A particle on a graph of five sites and eight bonds with one lead

A particle hops with amplitude −1 along the bonds 1–2, 1–3, 2–3, 2–4, 2–5, 3–4, 3–5, 4–5, and along semi-infinite chains: one at site 1. The graph's sites have energies ε, and the chains' sites 0. Is the bottom of the spectrum, E₀, a bound state below the band edge −2?
  (a) ε = (0, 0, 0, 0, 0)
  (b) ε = (0, 1, 0, 0, 1)
  (c) ε = (1, 1, 3, 1, 0)
  (d) ε = (1, 0, 0, 0, 1)

Bounds are rounded outwards (lower ones down, upper ones up). Percentages come from the rounded numbers as printed.

(a) No hopping is positive, so for any positive ψ, H minus the ratios Hψ/ψ is a sum of squares. The least ratio is therefore a lower bound, even if ψ is not normalizable. Let ψ change by a factor x with each step out along a chain, where the ratio is then −x − 1/x. With x = 1/3 and ψ = (18, 27, 27, 23, 23), Hψ on the graph is
  −27 − 27 − 6 = −60, −18 − 27 − 23 − 23 = −91, −18 − 27 − 23 − 23 = −91, −27 − 27 − 23 = −77, −27 − 27 − 23 = −77
The least ratio is −91/27 there and −10/3 outside, so E₀ ≥ −91/27 ≥ −3.3704.

For an upper bound, take x = 1/3 and ψ = (4, 6, 6, 5, 5). A chain at site i has the amplitudes ψᵢx, ψᵢx², …, which add ψᵢ²x²/(1 − x²) to the squared norm and −2ψᵢ²x/(1 − x²) to the energy. Over the chains Σψᵢ² = 16, so ⟨H⟩ = [−2(24 + 24 + 36 + 30 + 30 + 30 + 30 + 25) − 16·(3/4)]/[138 + 16·(1/8)] = −47/14 ≤ −3.3571. As that is below −2, the particle binds.

Hence −3.3704 ≤ E₀ ≤ −3.3571, a gap of 0.98% of the trial state's binding energy (3.3571 − 2 = 1.3571). Numerically (uncertified) E₀ ≈ −3.3574, so the lower bound has 98% of the slack.

(b) With x = 2/5 and ψ = (20, 23, 29, 24, 19), Hψ is
  −23 − 29 − 8 = −60, 23 − 20 − 29 − 24 − 19 = −69, −20 − 23 − 24 − 19 = −86, −23 − 29 − 19 = −71, 19 − 23 − 29 − 24 = −57
The least ratio is −3 there and −29/10 outside, so E₀ ≥ −3.

For an upper bound, take x = 2/5 and ψ = (4, 5, 6, 5, 4). Over the chains Σψᵢ² = 16, so ⟨H⟩ = [−2(20 + 24 + 30 + 25 + 20 + 30 + 24 + 20) + 25 + 16 − 16·(20/21)]/[118 + 16·(4/21)] = −7565/2542 ≤ −2.9760. As that is below −2, the particle binds.

Hence −3 ≤ E₀ ≤ −2.9760, a gap of 2.5% of the trial state's binding energy (2.976 − 2 = 0.976). Numerically E₀ ≈ −2.9784, so the lower bound has 90% of the slack.

(c) With x = 3/5 and ψ = (17, 27, 19, 23, 30), Hψ is
  17 − 27 − 19 − 51/5 = −196/5, 27 − 17 − 19 − 23 − 30 = −62, 57 − 17 − 27 − 23 − 30 = −40, 23 − 27 − 19 − 30 = −53, −27 − 19 − 23 = −69
The least ratio is −196/85 there and −34/15 outside, so E₀ ≥ −196/85 ≥ −2.3059.

For an upper bound, take x = 3/5 and ψ = (4, 6, 4, 5, 7). Over the chains Σψᵢ² = 16, so ⟨H⟩ = [−2(24 + 16 + 24 + 30 + 42 + 20 + 28 + 35) + 16 + 36 + 48 + 25 − 16·(15/8)]/[142 + 16·(9/16)] = −343/151 ≤ −2.2715. As that is below −2, the particle binds.

Hence −2.3059 ≤ E₀ ≤ −2.2715, a gap of 13% of the trial state's binding energy (2.2715 − 2 = 0.2715). Numerically E₀ ≈ −2.2756, so the lower bound has 88% of the slack.

(d) With x = 4/11 and ψ = (16, 30, 30, 26, 21), Hψ is
  16 − 30 − 30 − 64/11 = −548/11, −16 − 30 − 26 − 21 = −93, −16 − 30 − 26 − 21 = −93, −30 − 30 − 21 = −81, 21 − 30 − 30 − 26 = −65
The least ratio is −81/26 there and −137/44 outside, so E₀ ≥ −81/26 ≥ −3.1154.

For an upper bound, take x = 1/3 and ψ = (4, 7, 7, 6, 5). Over the chains Σψᵢ² = 16, so ⟨H⟩ = [−2(28 + 28 + 49 + 42 + 35 + 42 + 35 + 30) + 16 + 25 − 16·(3/4)]/[175 + 16·(1/8)] = −183/59 ≤ −3.1016. As that is below −2, the particle binds.

Hence −3.1154 ≤ E₀ ≤ −3.1016, a gap of 1.3% of the trial state's binding energy (3.1016 − 2 = 1.1016). Numerically E₀ ≈ −3.1038, so the lower bound has 84% of the slack.